Band minimum with Rashba spin–orbit coupling and a Zeeman term, in a centred rectangular lattice with plane group c2mm

A spin-½ particle in the infinite plane has H = p² + 0.5 p₁σy − 0.5 p₂σx + 0.05 σz + V, where p₁ and p₂ are the components of −i∇ along ∇x and across it (on the side of ∇y), and

V = −0.6 C₁ + 0.3 C₂
C₁ = cos x cos y
C₂ = cos 2y

The coordinates are the phases bᵢ·r of the conventional cell's reciprocal basis, so ∇² = ∂x² + 0.5∂y², with energies in units of ħ²b₁²/2m. Reciprocal vectors G = (h, j) have integer entries with h + j even, and |G|² = h² + 0.5j². Bound its least energy E₁ over all Bloch vectors.

Bounds are rounded outwards (lower ones down, upper ones up), and squared distances are rounded up. Percentages come from the printed numbers.

Term by term V ≥ −(0.6×1 + 0.3×1) = −0.9, and subdividing the cell proves V ≥ v = −0.451. First bound E₀, the least energy of p² + V, whose eigenfunction is positive and so fully symmetric.

function | t = p² | mean square
f₁ = 1 | 0 | 1
f₂ = cos x cos y | 1.5 | 1/4
f₃ = cos 2y | 2 | 1/2
f₄ = cos 2x | 4 | 1/2
f₅ = cos x cos 3y | 5.5 | 1/4
f₆ = cos 2x cos 2y | 6 | 1/4

C₁f₁ = f₂
C₂f₁ = f₃
Vf₁ = −0.6 f₂ + 0.3 f₃
C₁f₂ = (1/4) f₁ + (1/4) f₃ + (1/4) f₄ + (1/4) f₆
C₂f₂ = (1/2) f₂ + (1/2) f₅
Vf₂ = −0.15 f₁ + 0.15 f₂ − 0.15 f₃ − 0.15 f₄ + 0.15 f₅ − 0.15 f₆

Orthogonal to f₁ and f₂, p² + V ≥ t + v ≥ 2 − 0.451 = 1.549. So E = −0.073 is a lower bound if the Schur complement of p² + V − E on f₁ and f₂ is nonnegative. Each other function lowers that by at most the product of its couplings over t + v − E, which leaves [[a, b], [b, c]], with
a = 0.073 − 0.045/1.622 ≥ 0.0452
c = 0.43075 − 0.01125/1.622 − 0.01125/3.622 − 0.005625/5.122 − 0.005625/5.622 ≥ 0.4186
|b| = |−0.15 + 0.0225/1.622| ≤ 0.1362
As a > 0 and ac ≥ b², E₀ ≥ −0.073. From above, f₁ + u f₂ has energy (−0.3 u + 0.4125 u²)/(1 + 0.25 u²), and u = 0.35 gives E₀ ≤ −0.052. More functions give −0.06813 ≤ E₀ ≤ −0.06812.

Without V the least energy is min [p² − √(0.25 p² + 0.0025)] = −0.0725, so E₁ ≥ −0.5235. Multiplying the minimizing spinor plane wave by that eigenfunction gives E₁ ≤ E₀ − 0.0725 ≤ −0.1406. Completing squares, H = (p₁ + 0.25σy)² + (p₂ − 0.25σx)² − 0.125 + 0.05σz + V. A gauge field, even a matrix one, can't bring the kinetic energy below that of the spinor's modulus, so this diamagnetic inequality gives E₁ ≥ E₀ − 0.125 − 0.05 ≥ −0.2432. Or give a share s of p² to the spin terms and the rest to V, and add the two parts' least energies. These rows include the best of s = 0.1, 0.2, …, 0.9:

s | spin part ≥ | lattice part ≥ | E₁ ≥
0.4 | −0.1603 | −0.1003 | −0.2606
0.6 | −0.1102 | −0.1304 | −0.2406
0.8 | −0.0862 | −0.1853 | −0.2715

V's symmetries, with the spin turned to match and time reversed for each reflection, leave 1/4 of the zone, a quadrilateral with corners Γ = (0, 0), (0, 1), (3/4, 0) and (1/4, 1). Keep 86 spinor waves, and use H ≥ p² − 0.5 |p| − 0.501 on the rest, with |p| ≥ |G| − max |k|, in a Schur complement at energy 0.6, to get a lower matrix. Cut the domain into cells, and let μ be the lower matrix's least eigenvalue at k, which is at most the lowest band there. For any point c, μ − |k − c|² is concave in k, so its least value at the corners bounds the whole cell. With rounded entries, eight triangles give E₁ ≥ −0.1808:

corners | μ there | c | squared distance to c | least difference
Γ, (0, 1/2), (1/8, 1/2) | −0.1263, −0.1334, −0.1285 | (0.04, 0.26) | 0.0354, 0.0304, 0.0361 | −0.1646
Γ, (3/8, 0), (1/4, 1/4) | −0.1263, −0.1295, −0.1405 | (0.19, 0.05) | 0.0374, 0.0355, 0.0236 | −0.1650
Γ, (1/2, 1/2), (1/8, 1/2) | −0.1263, −0.0344, −0.1285 | (0.19, 0.19) | 0.0542, 0.1442, 0.0523 | −0.1808
(0, 1/2), (0, 1), (1/8, 1/2) | −0.1334, 0.0373, −0.1285 | (0.04, 0.5) | 0.0016, 0.1266, 0.0073 | −0.1358
(1/8, 1/2), (0, 1), (1/4, 1) | −0.1285, 0.0373, 0.0115 | (0.13, 0.5) | 0.0001, 0.1419, 0.1394 | −0.1286
(1/8, 1/2), (1/2, 1/2), (1/4, 1) | −0.1285, −0.0344, 0.0115 | (0.19, 0.5) | 0.0043, 0.0961, 0.1286 | −0.1328
(1/4, 1/4), (3/8, 0), (1/2, 1/2) | −0.1405, −0.1295, −0.0344 | (0.3, 0.15) | 0.0075, 0.0169, 0.1013 | −0.1480
(3/8, 0), (3/4, 0), (1/2, 1/2) | −0.1295, 0.0115, −0.0344 | (0.4, 0.08) | 0.0039, 0.1257, 0.0982 | −0.1334

Ritz's value at about (0.231, 0), found by the bisection below, gives E₁ ≤ −0.145843. The slack is the distance to the best upper bound, as a share of E₀ − E₁ ≈ 0.0777. Now bisect the worst cell repeatedly, each half keeping its parent's bound if that is better. Here the corner values and distances aren't rounded.

method | E₁ ≥ | slack | time
diamagnetic | −0.2432 | 125% | –
sharing, s = 0.6 | −0.2406 | 122% | –
two triangles | −0.2466 | 130% | 16 ms
eight triangles | −0.1798 | 44% | 0.1 s
30 triangles | −0.1474 | 2.0% | 0.4 s
120 triangles | −0.145905 | 0.080% | 1.3 s
500 triangles | −0.145844 | 0.0013% | 5.7 s

So −0.145844 ≤ E₁ ≤ −0.145843. At Γ the band is at least −0.1263, so the minimum isn't there. The spin terms gain between 1.07 and 1.08 times what they do without V. At other couplings:

spin–orbit terms times | E₀ − E₁ | without V | a near-best k
0.5 | [0.0518, 0.0519] | 0.0500 | (0, 0)
1 | [0.0777, 0.0778] | 0.0725 | (0.23, 0)
1.5 | [0.1600, 0.1601] | 0.1451 | (0.39, 0)